Smearing bounds for a quantum plasma of two species

Point charges Z fill space on a rigid background of charge density −3/(4πr_s³), with Coulomb forces, in Hartree units. We bound the ground-state energy per particle, ε, at r_s = 0.1, 0.6, 5 and 20.

Species | Fixed share | Z | Mass | Statistics
A | 0.8 | 1 | 1 | Fermi, four flavours
B | 0.2 | 3 | 3 | Fermi, four flavours

Bounds are rounded outwards (lower ones down, upper ones up) unless marked ≈ or "about", and each species' trial energy is rounded up. Gaps come from the printed numbers.

Following Lieb and Narnhofer, smear each charge over a radius R, with a share Q(y) of it within yR. By Newton's theorem that lowers the repulsion, and with the self-energies Z²α/R added the electrostatic energy is positive. Here α = (1 + ∫₀¹Q²/y² dy)/2. The background costs ZβR²/(2r_s³) more, with β = ∫₀¹y² dQ. The best R = r_s∛(Zα/β) bounds the potential energy by −cZ^(5/3)/r_s, where c = (3/2)∛(α²β).

(a) The density ∝ (1 + 5y³)(1 − y²)/y has Q = (14/15)y² − (7/15)y⁴ + (28/15)y⁵ − (4/3)y⁷, so Q²/y² = (196/225)y² − (196/225)y⁴ + (784/225)y⁵ + (49/225)y⁶ − (952/225)y⁷ + (784/225)y⁸ + (56/45)y⁹ − (224/45)y¹⁰ + (16/9)y¹². Then 2α = 1 + 196/675 − 196/1125 + 392/675 + 7/225 − 119/225 + 784/2025 + 28/225 − 224/495 + 16/117 = 2019703/1447875, and β = 7/15 − 14/45 + 4/3 − 28/27 = 61/135. So ∛(α/β) = 1.156 and c ≤ 0.9053.

(b) The density ∝ y(1 + 4y)(1 − y⁵) has Q = (45/97)y⁴ + (144/97)y⁵ − (20/97)y⁹ − (72/97)y¹⁰, so Q²/y² = (2025/9409)y⁶ + (12960/9409)y⁷ + (20736/9409)y⁸ − (1800/9409)y¹¹ − (12240/9409)y¹² − (20736/9409)y¹³ + (400/9409)y¹⁶ + (2880/9409)y¹⁷ + (5184/9409)y¹⁸. Then 2α = 1 + 2025/65863 + 1620/9409 + 2304/9409 − 150/9409 − 12240/122317 − 10368/65863 + 400/159953 + 160/9409 + 5184/178771 = 338195150/276558737, and β = 30/97 + 720/679 − 180/1067 − 60/97 = 4350/7469. So ∛(α/β) = 1.016 and c ≤ 0.9025.

(c) The density ∝ (1 + y)(1 − y)/y has Q = 2y² − y⁴, so Q²/y² = 4y² − 4y⁴ + y⁶. Then 2α = 1 + 4/3 − 4/5 + 1/7 = 176/105, and β = 1 − 2/3 = 1/3. So ∛(α/β) = 1.360 and c ≤ 0.9246.

The uniform ball has α = β = 3/5 and c = 9/10, the best of these. Here ⟨Z^(5/3)⟩ = 0.8 + 0.2 × 6.2403 = 2.0481, which one radius for all would raise to ∛(⟨Z²⟩²⟨Z⟩) = ∛(2.6² × 1.4) = 2.1152. Ideal Fermi seas bound the kinetic energy by (0.8 × 0.47933 + 0.2 × 0.063407)/r_s² ≈ 0.39615/r_s². From above, fermions take the best of a Fermi sea, a polarized one and a polarized determinant of Gaussians on a bcc lattice. The species are either mixed but independent, or apart in neutral domains, and the table has each one's energy per particle.

r_s | 0.1 | 0.6 | 5 | 20
ε ≥, uniform balls of one radius | 20.57 | −2.073 | −0.3649 | −0.09420
ε ≥, (a) | 21.07 | −1.990 | −0.3550 | −0.09172
ε ≥, (b) | 21.13 | −1.981 | −0.3539 | −0.09144
ε ≥, (c) | 20.67 | −2.056 | −0.3629 | −0.09370
ε ≥, uniform balls with R ∝ ∛Z | 21.18 | −1.972 | −0.3529 | −0.09118
A mixed | 44.92 (sea) | 0.829 (sea) | −0.0474 (polarized) | −0.02452 (crystal)
B mixed | −11.18 (polarized) | −4.915 (crystal) | −0.7551 (crystal) | −0.19977 (crystal)
ε ≤, mixed | 33.70 | −0.319 | −0.1889 | −0.05957
A apart | 65.98 (sea) | 1.328 (sea) | −0.0452 (polarized) | −0.02805 (crystal)
B apart | −11.53 (sea) | −6.099 (crystal) | −0.9839 (crystal) | −0.26276 (crystal)
ε ≤, apart | 50.48 | −0.157 | −0.2329 | −0.07499
best gap/(0.9⟨Z^(5/3)⟩/r_s) | 68% | 54% | 33% | 18%

With each species in its own neutral domain, the kinetic bound becomes about 0.57917/r_s², so ε ≥ 39.48 at r_s = 0.1. That exceeds the upper bound, so there they don't separate in that way.